Periodic minorants for the fluxonium potential 0.25φ² − 16 cos φ

A Josephson junction shunted by an inductor, at zero flux, has H = 4n² + V in units of its charging energy, with V = 0.25φ² − 16 cos φ. Here n = −i d/dφ, and φ runs over the whole line. Bound the two lowest levels, E₀ and E₁.

Bounds, including those on π² and E₁ − E₀, are rounded outwards (lower ones down, upper ones up). Gaps come from the printed numbers.

Replacing the cosine by −16 leaves an oscillator of frequency 2, so E₀ ≥ −15.00 and E₁ ≥ −13.00. To do better, take a whole number M, put z = cos(φ/M), and keep the first J of the positive terms in φ² = M²[2(1 − z) + (1/3)(1 − z)² + (4/45)(1 − z)³ + …], for |φ| ≤ πM. Neumann cuts at ±πM only lower the levels, so in each parity the lesser of the inner level and the least V outside is a lower bound. With M = 4, V > 23.2 outside, as π² > 9.8, and J = 1 gives V ≥ −128z⁴ + 128z² − 8z − 8 inside. The inner problem's lowest even and odd states ψ have the sign of a factor G, so μₜ = ∫zᵗGψ dφ are moments of a positive measure (Handy and Bessis). Write (H − E)Gh(z) = GR, with primes for d/dz. Then ∫GRψ dφ = 0 is their recursion.
For E₀, with G = 1 and μ₀ = 1:
  R = (0.25z² − 0.25)h″ + 0.25zh′ + (−128z⁴ + 128z² − 8z − 8 − E)h
  −128μₜ₊₄ + 128μₜ₊₂ − 8μₜ₊₁ + [0.25(t² − 32) − E]μₜ − 0.25t(t − 1)μₜ₋₂ = 0
  μ₄ = (−8 − E − 8μ₁ + 128μ₂)/128
  μ₅ = (−31μ₁ − 4Eμ₁ − 32μ₂ + 512μ₃)/512
  μ₆ = (−17 − 2E − 16μ₁ + 242μ₂ − 2Eμ₂ − 16μ₃)/256
At E = −10.7,
  h = z⁸ − 4z⁷ + 6z⁶ − 3.62z⁵ − 0.08z⁴ + 0.965z³ − 0.147z² − 0.17475z + 0.0570446
  h′ = 8z⁷ − 28z⁶ + 36z⁵ − 18.1z⁴ − 0.32z³ + 2.895z² − 0.294z − 0.17475
  h″ = 56z⁶ − 168z⁵ + 180z⁴ − 72.4z³ − 0.96z² + 5.79z − 0.294
  R = −128z¹² + 512z¹¹ − 640z¹⁰ − 56.64z⁹ + 828.94z⁸ − 694.68z⁷ + 93.736z⁶ + 156.129z⁵ − 79.3737088z⁴ + 1.68475z³ + 8.3958088z² − 2.4193693z + 0.22752042
R is positive for −1 < z < 1. As h > 0 too, the local energy E + R/h exceeds E, and E₀ > −10.7 (Barta).
For E₁, with G = sin(φ/8) and μ₀ = 1:
  R = (0.25z² − 0.25)h″ + (0.5z + 0.25)h′ + (−128z⁴ + 128z² − 8z − 7.9375 − E)h
  −128μₜ₊₄ + 128μₜ₊₂ − 8μₜ₊₁ + [0.0625(4t² + 4t − 127) − E]μₜ + 0.25tμₜ₋₁ − 0.25t(t − 1)μₜ₋₂ = 0
  μ₄ = (−127 − 16E − 128μ₁ + 2048μ₂)/2048
  μ₅ = (4 − 119μ₁ − 16Eμ₁ − 128μ₂ + 2048μ₃)/2048
  μ₆ = (−135 − 16E − 120μ₁ + 1945μ₂ − 16Eμ₂ − 128μ₃)/2048
At E = −3.5,
  h = z⁸ − 0.7z⁷ − 1.3z⁶ + 0.7z⁵ + 0.7z⁴ − 0.24z³ − 0.177z² + 0.029z + 0.0214
  h′ = 8z⁷ − 4.9z⁶ − 7.8z⁵ + 3.5z⁴ + 2.8z³ − 0.72z² − 0.354z + 0.029
  h″ = 56z⁶ − 29.4z⁵ − 39z⁴ + 14z³ + 8.4z² − 1.44z − 0.354
  R = −128z¹² + 89.6z¹¹ + 294.4z¹⁰ − 187.2z⁹ − 236.8375z⁸ + 126.02625z⁷ + 83.54975z⁶ − 32.48825z⁵ − 12.45645z⁴ + 2.673z³ + 0.7471375z² − 0.0138875z + 0.0007875
R is positive for −1 < z < 1, with minimum 7.2×10⁻⁴ at z ≈ 0.00889. Also h > 0, so E₁ > −3.5.

The table has the best bounds found for other M and J too, each with an exactly checked h. Diagonalization guides the choice of M, E and the highest moment, and the times leave out the lower orders run first. The gap is from E₀'s lower bound to its best upper bound, which is given below, relative to E₁ − E₀ ≈ 9.50.

M | J | highest moment in either parity | E₀ ≥ | E₁ ≥ | gap | seconds
4 | 1 | 32 | −10.50973 | −2.8 | 6.3×10⁻⁵ | 0.8
4 | 2 | 32 | −10.509141 | −1.52 | 1.1×10⁻⁶ | 0.8
5 | 1 | 40 | −10.50952 | −2.2 | 4.1×10⁻⁵ | 1
5 | 3 | 40 | −10.50913045 | −1.058 | 1.4×10⁻⁸ | 2
6 | 4 | 40 | −10.5091314 | −1.0089 | 1.1×10⁻⁷ | 3
7 | 7 | 48 | −10.50913051 | −1.0052325 | 2.0×10⁻⁸ | 6

For M = 5 and J = 3 the potential is (−9216z⁵ + 11500z³ + 135z² − 3540z + 545)/36. Moments up to z⁸, z¹², z¹⁶, z²⁰, z²⁴, z³² and z⁴⁰ give E₀ ≥ −12.7, −11.00, −10.582, −10.5180, −10.51013, −10.5091387 and −10.50913045.

From above, a Gaussian of variance v, and φ times it, have the energies
  1/v + 0.25v − 16 exp(−0.5v)
  3/v + 0.75v − 16(1 − v) exp(−0.5v)

oscillator states of each parity | v | E₀ ≤ | E₁ ≤
1 | 0.4 | −10.4996 | −0.05
4 | 0.4 | −10.509109 | −0.09
12 | 0.6 | −10.50913032 | −0.90
45 | 0.8 | −10.50913032 | −1.0052250

So the best bounds put the transition energy E₁ − E₀ in [9.50389782, 9.50390545].